A local average in the hard-core lattice gas on the Lieb lattice

The infinite Lieb lattice has sites A, B and C in each cell (x,y). The bonds are A–B, A–B(−1,0), A–C, A–C(0,−1) and their translates, where a bare letter means cell 0. Each site holds n = 0 or 1 particles. The Boltzmann weight has a factor (1 − nᵢnⱼ) for each bond and (1/2)^nᵢ for each site. Bound ⟨nᵢ⟩ on site A, averaged over the lattice's symmetries, in any periodic Gibbs state.

Bounds are rounded outwards (lower ones down, upper ones up), and the gaps between them come from the printed numbers.

Averaging over lattice symmetries keeps a state Gibbs. In a Gibbs state any finite set of free sites has Boltzmann probabilities given its boundary (the Dobrushin–Lanford–Ruelle equations), but the boundary's distribution is unknown. So any quantity's average lies between its least and greatest conditional mean, and terms that average to zero by symmetry may be added to it first. The tables give these conditional means, with one boundary state for each distinct row of means, and in each ⟨X⟩ is the wanted average. Boundary states that break an exclusion, or leave the free sites no allowed state, cannot occur and are left out.

Let site 0 = A be free, with the boundary 1 = B, 2 = B(−1,0), 3 = C, 4 = C(0,−1). Take X = n₀.
boundary | odds 0:1 | X
0000 | 2:1 | 1/3
0001 | 1:0 | 0
X is least at 0001, so ⟨X⟩ ≥ 0. X is greatest at 0000, so ⟨X⟩ ≤ 1/3.

Let sites 0 = B(−1,0) and 1 = A be free, with the boundary 2 = A(−1,0), 3 = B, 4 = C, 5 = C(0,−1). Take X = n₁, Y = n₂, V = n₀ and W = n₃. By symmetry ⟨X⟩ = ⟨Y⟩ and ⟨V⟩ = ⟨W⟩.
boundary | odds 00:01:10 | X | Y | V | W | X + (5/28)(X − Y) − (8/25)(V − W)
0000 | 2:1:1 | 1/4 | 0 | 1/4 | 0 | 601/2800
0001 | 2:0:1 | 0 | 0 | 1/3 | 0 | −0.107
0100 | 2:0:1 | 0 | 0 | 1/3 | 1 | 0.213
1000 | 2:1:0 | 1/3 | 1 | 0 | 0 | 0.214
1001 | 1:0:0 | 0 | 1 | 0 | 0 | −0.179
1100 | 1:0:0 | 0 | 1 | 0 | 1 | 0.141
X is least at 0001, 0100 and two other rows, so ⟨X⟩ ≥ 0. X + (5/28)(X − Y) − (8/25)(V − W) is greatest at 0000, so ⟨X⟩ ≤ 601/2800.

Let sites 0 = B(−1,0), 1 = A and 2 = B be free, with the boundary 3 = A(−1,0), 4 = C, 5 = C(0,−1), 6 = A(1,0). Take X = n₁, Y = (n₃ + n₆)/2, V = (n₀ + n₂)/2 and W = (n₄ + n₅)/2. By symmetry ⟨X⟩ = ⟨Y⟩ and ⟨V⟩ = ⟨W⟩.
boundary | odds 000:001:010:100:101 | X | Y | V | W | X + (4/25)(X − Y) − (12/25)(V − W) | X + (9/35)(X − Y) − (9/37)(V − W)
0000 | 4:2:2:2:1 | 2/11 | 0 | 3/11 | 0 | 2/25 | 0.16223
0001 | 2:0:1:1:0 | 1/4 | 1/2 | 1/8 | 0 | 0.150 | 0.155
0010 | 4:2:0:2:1 | 0 | 0 | 1/3 | 1/2 | 2/25 | 0.041
0011 | 2:0:0:1:0 | 0 | 1/2 | 1/6 | 1/2 | 2/25 | −0.047
0110 | 4:2:0:2:1 | 0 | 0 | 1/3 | 1 | 0.320 | 0.162
0111 | 2:0:0:1:0 | 0 | 1/2 | 1/6 | 1 | 0.320 | 0.074
1001 | 2:0:1:0:0 | 1/3 | 1 | 0 | 0 | 0.227 | 0.162
1011 | 1:0:0:0:0 | 0 | 1 | 0 | 1/2 | 2/25 | −0.136
1111 | 1:0:0:0:0 | 0 | 1 | 0 | 1 | 0.320 | −0.014
X + (4/25)(X − Y) − (12/25)(V − W) is least at 0000, 0010 and two other rows, so ⟨X⟩ ≥ 2/25. X + (9/35)(X − Y) − (9/37)(V − W) is greatest at 0000, so ⟨X⟩ ≤ 0.1623.

Using every such identity gives a linear program for the boundary states' probabilities. Each row below adds one set of free sites, which replaces any that it contains. Gaps are relative to |⟨nᵢ⟩|, which is 0.108 at the last row's midpoint.
region added | unknowns | ⟨nᵢ⟩ ≥ | ⟨nᵢ⟩ ≤ | gap | time
each single site | 9 | 0.000 | 0.286 | 265% | 0.02 s
B(−1,0), A | 12 | 0.096 | 0.119 | 21% | 0.01 s
B(−1,0), A, B | 9 | 0.098 | 0.119 | 19% | 0.01 s
C(0,−1), B(−1,0), A | 19 | 0.106 | 0.119 | 12% | 0.02 s
C(0,−1), B(−1,0), A, B | 12 | 0.106 | 0.119 | 12% | 0.01 s
C(0,−1), B(−1,0), A, B, C | 6 | 0.106 | 0.119 | 12% | 0.01 s
C(0,−1), B(−1,0), A, B, C, A(0,1) | 40 | 0.1070 | 0.1083 | 1.2% | 0.04 s
B(−1,0), A, B, C, B(−1,1), A(0,1), B(0,1) | 64 | 0.10732 | 0.10824 | 0.85% | 0.07 s
C(0,−1), B(−1,0), A, B, C, B(−1,1), A(0,1), B(0,1) | 40 | 0.10733 | 0.10824 | 0.84% | 0.07 s
C(0,−1), B(−1,0), A, B, C, B(−1,1), A(0,1), B(0,1), C(0,1) | 24 | 0.10763 | 0.10824 | 0.56% | 0.05 s

In row 10, the range is [0.0935, 0.2728] from one region and its own symmetries alone, [0.1075, 0.1083] with identities between single sites and [0.1076, 0.1083] with those between pairs. Using translations as the only lattice symmetry gives [0.1074, 0.1100]. With the weight (1/2)^(nᵢ) changed to w^(nᵢ), row 10 gives [0.0940, 0.0941] at w = 1/5, [0.1078, 0.1081] at w = 1/3, [0.0990, 0.1003] at w = 2/3 and [0.0900, 0.0916] at w = 4/5.